The order of the low levels of LiHeH⁴⁺ (isosceles triangle with apex angle 120°, R = 0.8 bohr)

Two electrons move in the continuum around fixed nuclei: He and H are each a distance R from Li, at an angle of 120°, where R = 0.8. In atomic units Ĥ = h₁ + h₂ + 1/r₁₂, with h = −∇²/2 − 2/r_He − 3/r_Li − 1/r_H. Energies omit the nuclear repulsion, 3/0.8 + 6/0.8 + 2/1.386 ≈ 12.693. The point group is Cs, with He at (0.61, 0, 0), Li at (−0.17, −0.15, 0) and H at (−0.70, 0.45, 0). Levels are numbered 1¹A′, 2¹A′, … in each sector. How much of their order can be proved?

Bounds are rounded outwards (lower ones down, upper ones up). Gaps come from the printed numbers.

The states of h below −1.42 are counted by the eigenvalues above 1 of its Birman–Schwinger kernel. Expanding that in 1518 Sturmians, with a bound on the rest, shows that eigenvalue number 15 is at most 0.925, so there are only 14: 10×a′ + 4×a″. Gaussian orbitals |i⟩ approximate those, and 8×a′ + 3×a″ more allow for correlation. Bounds on their residuals prove h ≥ Σ eᵢ|i⟩⟨i| − 1.42(1 − P), where P projects on all 25. These are the main ones used below, with their radius about the centre of charge, their mean inverse distance from each kind of centre (which shows where they sit) and their e:

orbital | √⟨r²⟩ | ⟨1/r_He⟩ | ⟨1/r_Li⟩ | ⟨1/r_H⟩ | e
1a′ | 0.568 | 1.50 | 2.95 | 1.20 | −8.370
2a′ | 0.928 | 2.08 | 1.41 | 0.98 | −4.938
3a′ | 1.13 | 0.91 | 1.22 | 1.34 | −3.817
1a″ | 1.19 | 0.94 | 1.08 | 0.83 | −3.487
4a′ | 1.5 | 0.75 | 1.05 | 0.77 | −3.056
5a′ | 1.8 | 0.82 | 0.70 | 0.79 | −2.219

Without repulsion a configuration has its bare energy, the sum of its e. A state with an electron outside P is only known to lie above −8.370 − 1.42 = −9.790, a ceiling on every bound from these orbitals. Bazley's projection restores part of the repulsion: by Cauchy–Schwarz, 1/r₁₂ is at least the operator that is (Q r₁₂ Q)⁻¹ on a set Q of configurations and 0 elsewhere, so that replacement lowers every level. Here Q holds all 625 products, and the true Ĥ in the same space gives upper bounds (16 s). Each gap is relative to the level's distance below the one-electron ion at −8.368.

level | leading configuration (uncertified) | its bare energy | lower | upper | gap
1¹A′ | (1a′)² 98% | −8.370 − 8.370 = −16.740 | −15.090 | −14.967 | 1.9%
1³A′ | 1a′ 2a′ 99% | −8.370 − 4.938 = −13.308 | −12.333 | −12.312 | 0.53%
2¹A′ | 1a′ 2a′ 96% | −8.370 − 4.938 = −13.308 | −11.987 | −11.894 | 2.6%
2³A′ | 1a′ 3a′ 98% | −8.370 − 3.817 = −12.187 | −11.298 | −11.280 | 0.62%
3¹A′ | 1a′ 3a′ 95% | −8.370 − 3.817 = −12.187 | −11.120 | −11.060 | 2.2%
1³A″ | 1a′ 1a″ 98% | −8.370 − 3.487 = −11.857 | −10.987 | −10.967 | 0.77%
1¹A″ | 1a′ 1a″ 95% | −8.370 − 3.487 = −11.857 | −10.864 | −10.817 | 1.9%
3³A′ | 1a′ 4a′ 97% | −8.370 − 3.056 = −11.426 | −10.690 | −10.674 | 0.69%
4¹A′ | 1a′ 4a′ 93% | −8.370 − 3.056 = −11.426 | −10.582 | −10.531 | 2.4%
4³A′ | 1a′ 5a′ 89% | −8.370 − 2.219 = −10.589 | −9.976 | −9.938 | 2.4%
5¹A′ | 1a′ 5a′ 95% | −8.370 − 2.219 = −10.589 | −9.956 | −9.903 | 3.5%

The same calculation puts every other level at −9.848 or above, so exactly 6·1 + 5·3 = 21 states lie lower, counting each level's spin and spatial degeneracy. The proved order is 1¹A′ < 1³A′ < 2¹A′ < 2³A′ < 3¹A′ < 1³A″ < 1¹A″ < 3³A′ < 4¹A′ < {4³A′, 5¹A′}, with overlapping enclosures in braces.

Separate Temple–Lehmann bounds with correlated Gaussians narrow 1¹A′ to [−14.9757759, −14.9757317], 1³A′ to [−12.314411, −12.314029] and 1³A″ to [−10.971305, −10.970814].

Where one configuration makes up at least half of both a triplet and a singlet of the same symmetry, the best of these enclosures test Hund's rule. The means are those of the pure configuration in each spin:

configuration | levels | ⟨r₁₂⟩ | ⟨1/r₁₂⟩ | singlet − triplet | lower level
1a′ 2a′ | 1³A′, 2¹A′ | 1.14, 0.894 | 1.02, 1.51 | [0.327029, 0.420411] | triplet
1a′ 3a′ | 2³A′, 3¹A′ | 1.25, 1.11 | 0.939, 1.22 | [0.160, 0.238] | triplet
1a′ 1a″ | 1³A″, 1¹A″ | 1.27, 1.15 | 0.924, 1.14 | [0.106814, 0.154305] | triplet
1a′ 4a′ | 3³A′, 4¹A′ | 1.50, 1.45 | 0.781, 0.975 | [0.092, 0.159] | triplet
1a′ 5a′ | 4³A′, 5¹A′ | 1.76, 1.75 | 0.677, 0.717 | [−0.018, 0.073] | undecided